Temple and Schur bounds for Cu₄Ni as a triangular bipyramid

Site 1 is Ni²⁺ (s = 1); sites 2, 3, 4, 5 are Cu²⁺ (s = 1/2). H = Σ J Sᵢ·Sⱼ over 9 bonds (model values, cm⁻¹):
J = 100 on 2–3
J = 60 on 2–5, 3–5
J = 45 on 1–2
J = 40 on 1–3, 2–4, 3–4
J = 20 on 1–4, 1–5
Bound E(S), the lowest energy of total spin S, and find the ground state's spin.

Bounds are rounded outwards (lower ones down, upper ones up), and the squared elements w and the terms of Schur's sum are rounded up. Errors and differences come from the printed numbers.

With S(…) summing spins, H is H₀ = 20 S₁·S(4,5) + 100 S₂·S₃ + 40 S(1,4,5)·S(2,3) plus V = 5 S₁·S₂ + 20 S₂·S₅ + 20 S₃·S₅. If S(4,5), S(1,4,5) and S(2,3) have spins a, b and c, H₀ has Kambe's levels ε = −10 a(a+1) − 10 b(b+1) + 30 c(c+1) + 20 S(S+1) − 95. Piece by piece,
  20 S₅·S(2,3) ≥ −20×(1/2)×(1 + 1) = −20
  5 S₁·S₂ ≥ −5×(1/2)×(1 + 1) = −5
So V ≥ −20 − 5 = −25.

By Weyl, a sector's nth level is at least its nth ε − 25; ρ is this bound for n = 2. Its first Kambe state has ⟨H⟩ = η ≥ E, where each bond of V adds J × projection factors × the dot product of the groups it joins. V's squared elements w to other states follow from 6j symbols, and only nonzero ones are listed. Temple gives E ≥ η − Σw/(ρ − η) if η < ρ. The Schur complement gives E ≥ L if L < ρ and Σ w/(ε − 25 − L) ≤ η − L.

S = 0, 3 multiplets: (a, b, c) = (1, 0, 0) at ε = −115, (1, 1, 1) at −75, (0, 1, 1) at −55.
  η = −115 + 0 + 0 + 0 = −115, and ρ = −100.
  To (1, 1, 1) at −75: w = (2×5 − 20 + 20)²×1/8 = 12.5
  Temple: E ≥ −115 − 12.5/15 ≥ −115.834.
  Schur: L = −115.792 works, as 12.5/15.792 ≤ 0.7916 ≤ 0.792.

S = 1, 6 multiplets: (a, b, c) = (1, 1, 0) at ε = −95, (0, 1, 0) at −75, (1, 2, 1) at −75, (1, 1, 1) at −35, …
  η = −95 + 0 + 0 + 0 = −95, and ρ = −100.
  To (1, 2, 1) at −75: w = (2×5 − 20 + 20)²×5/96 < 5.209
  To (1, 1, 1) at −35: w = (2×5 + 20 − 20)²×1/32 = 3.125
  To (1, 0, 1) at −15: w = (2×5 − 20 + 20)²×1/24 < 4.167
  Temple fails, as η ≥ ρ.
  Schur: L = −100.905 works, as 5.209/0.905 + 3.125/40.905 + 4.167/60.905 ≤ 5.7559 + 0.0764 + 0.0685 = 5.9008 ≤ 5.905.

Diagonalization certifies −115.5122 ≤ E(0) ≤ −115.5121. Errors from that upper end, relative to η − E ≈ −115 + 115.5121 = 0.5121, with Schur and Ritz keeping the lowest Kambe states exactly:
  Weyl: ≥ −140 (4782%)
  Temple: ≥ −115.834 (63%)
  1 state: ≥ −115.792 (55%), ≤ −115 (100%)
  2 states: ≥ −115.558 (9.0%), ≤ −115.447 (13%)
Second-order perturbation theory, −115 − 12.5/40 ≈ −115.313, is too high by 39% of η − E.

For other spins Weyl gives E(2) ≥ −80 from (1, 2, 0), E(3) ≥ 100 from (1, 2, 1). So S = 0 is lowest, by between −100.905 + 115.5121 = 14.6071 and −95 + 115.5122 = 20.5122 cm⁻¹.